Two-electron density-matrix bounds for triplet TeH⁺, (6e, 5o)

The bond length is set to 1.68 Å. H is the Coulomb Hamiltonian of 6 electrons in the 5 natural orbitals of a ³A₂ CASSCF/def2-SVP (core potential on Te) solution, with 9 inner orbitals (4 a₁, 1 a₂, 2 b₁, 2 b₂) kept full. This finite model is defined by its integrals in double precision, and its lower bounds say nothing about the continuum.

Orbitals (C2v labels; main atomic weights):
1 (a₁): Te 5sσ
2 (a₁): σ; Te 5p 54%, H 1s 43%
3 (b₁), 4 (b₂): Te 5pπ
5 (a₁): σ*; H 1s 50%, Te 5p 41%

The determinant Φ with occupations |22110⟩ and unpaired spins up lies at −267.2685 hartree. E is H's lowest triplet eigenvalue, in millihartree (mEh) from there, and −E will be called the correlation energy. How closely does each positivity condition bound E, and what does it forbid?

Energy bounds are rounded outwards (lower ones down, upper ones up). The gaps and percentages that follow come from the printed numbers, and are rounded up where marked ≤.

⟨H⟩ is linear in the one- and two-electron density matrices (the moments), so its minimum under conditions that every state obeys is a lower bound, here certified in interval arithmetic. The minimizing moments are called the optimum. With annihilators a, occupations n = a†a and their total N, ⟨B†B⟩ ≥ 0 for any linear combination B of monomials aa (D), a†a† (Q) or a†a (G). With S_z = S = 1, the sum rules are ⟨X(N↑ − 4)⟩ = ⟨X(N↓ − 2)⟩ = ⟨XS₊⟩ = 0 for X = 1 or a†a. They fix 6 ↑↑, 8 ↑↓ and 1 ↓↓ electron pairs, and 0, 3 and 3 hole pairs. The 165 distinct moments fill blocks of these sizes.
operators | A₁ | A₂ | B₁ | B₂
D, Q, ΔS_z = 0 | 11 | 2 | 6 | 6
D, Q, ΔS_z = ±1 | 3 | 1 | 3 | 3
G, ΔS_z = 0 | 22 | 4 | 12 | 12
G, ΔS_z = ±1 | 11 | 2 | 6 | 6

H couples Φ by V = 135 mEh to a function with occupations |20112⟩ that lies Δ = 955 above it, so those two alone reach about Δ/2 − √(V² + Δ²/4) = −19. Full CI (12 ³A₂ functions) gives a state Ψ with the leading weights |22110⟩ 0.974, |20112⟩ 0.019, |21111⟩ 0.0038, |12111⟩ 0.0023, |02112⟩ 0.00044 and occupations 1.997, 1.958, 1.000, 1.000, 0.045. Ψ proves E ≤ −23.4332 and is numerically exact, so a lower bound's gap to that is its own slack.

In the ladder, Pauli caps each spin orbital at one electron. An eigenvalue is the least value of a condition's mean square over B with coefficients of norm 1, and the last column has those below −10⁻⁵ of the next two conditions, at each optimum.
conditions | E ≥ | gap | gap over −E | seconds | eigenvalues
D | −1658 | 1634.5668 | 6975% | 0.07 | Q −2.0, G −6.4
D+Pauli | −742 | 718.5668 | 3066% | 0.06 | Q −0.89, G −2.7
DQ | −25.82 | 2.3868 | 10% | 0.1 | G −0.014
DG | −25.090 | 1.6568 | 7.1% | 0.2 | Q −0.0094
DQG | −23.4333 | 0.0001 | ≤ 0.00043% | 0.2 | –

D alone lets orbital 2 [σ] hold 2.93 electrons, and Pauli closes 56% of the D gap.

The D+Pauli optimum violates Q, for example on orbitals 1 [Te 5sσ] and 2 [σ]. Take B₁ = a†₁↑a†₁↓ and B₂ = a†₂↑a†₂↓.
rounded mean of | Ψ | D+Pauli
B₁†B₁ = (1−n₁↑)(1−n₁↓) = 1 − n₁↑ − n₁↓ + n₁↑n₁↓ | 0.000 | 0.263
B₂†B₂ = (1−n₂↑)(1−n₂↓) = 1 − n₂↑ − n₂↓ + n₂↑n₂↓ | 0.019 | −0.017
B₁†B₂ = a₁↓a₁↑a†₂↑a†₂↓ = a†₂↑a†₂↓a₁↓a₁↑ | 0.003 | −0.824
The last column's −0.017 for B₂ is already impossible, and the cross term makes it worse. For B = B₁ + B₂, ⟨B†B⟩ = 0.263 − 0.017 − 2×0.824 = −1.402, against 0.025 in Ψ. In all, Q closes 99.7% of the D+Pauli gap. Imposing this 2×2 block alone gives E ≥ −691, or 7.1% of the gain from Q. All of Q on these 2 orbitals gives E ≥ −563, or 25% of that gain.

The DQ optimum violates G, for example on orbital 5 [σ*]. For B = a†₅↑a₅↓, B†B = (1−n₅↑)n₅↓ = n₅↓ − n₅↑n₅↓ has the mean 0.002 in Ψ, but −0.006 in that optimum. In all, G closes 99.996% of the DQ gap. Imposing this inequality alone gives E ≥ −25.364, or 19% of the gain from G.

The DG optimum violates Q, for example on orbitals 1 [Te 5sσ], 2 [σ] and 5 [σ*]. Take B₁ = a†₅↑a†₅↓, B₂ = a†₂↑a†₂↓ and B₃ = a†₁↑a†₁↓.
rounded mean of | Ψ | DG
B₁†B₁ = (1−n₅↑)(1−n₅↓) = 1 − n₅↑ − n₅↓ + n₅↑n₅↓ | 0.974 | 0.971
B₂†B₂ = (1−n₂↑)(1−n₂↓) = 1 − n₂↑ − n₂↓ + n₂↑n₂↓ | 0.019 | 0.018
B₃†B₃ = (1−n₁↑)(1−n₁↓) = 1 − n₁↑ − n₁↓ + n₁↑n₁↓ | 0.000 | 0.001
B₁†B₂ = a₅↓a₅↑a†₂↑a†₂↓ = a†₂↑a†₂↓a₅↓a₅↑ | −0.136 | −0.140
B₁†B₃ = a₅↓a₅↑a†₁↑a†₁↓ = a†₁↑a†₁↓a₅↓a₅↑ | −0.021 | −0.041
B₂†B₃ = a₂↓a₂↑a†₁↑a†₁↓ = a†₁↑a†₁↓a₂↓a₂↑ | 0.003 | −0.002
For B = B₁ + 4B₂ + 4B₃, the last column gives ⟨B†B⟩ = 0.971 + 16×0.018 + 16×0.001 − 8×0.140 − 8×0.041 − 32×0.002 = −0.237, against 0.118 in Ψ. In all, Q closes 99.99% of the DG gap. Imposing this 3×3 block alone gives E ≥ −23.796, or 78% of the gain from Q. All of Q on these 3 orbitals gives E ≥ −23.6193, or 89% of that gain.

The optima's moments, here and above, are uncertified. In this selection, n with no arrow counts both spins, and S is an orbital's spin.
rounded mean of | Ψ | DQG | DQ
n₁ | 1.997 | 1.997 | 1.992
n₂ | 1.958 | 1.958 | 1.958
n₃, n₄ | 1.000 | 1.000 | 1.002
n₅ | 0.045 | 0.045 | 0.045
a†₅↑a†₅↓a₂↓a₂↑ | −0.136 | −0.136 | −0.145
a†₅↑a†₅↓a₁↓a₁↑ | −0.021 | −0.021 | −0.036
S₃·S₄ | 0.250 | 0.250 | 0.240

So −23.4333 ≤ E ≤ −23.4332.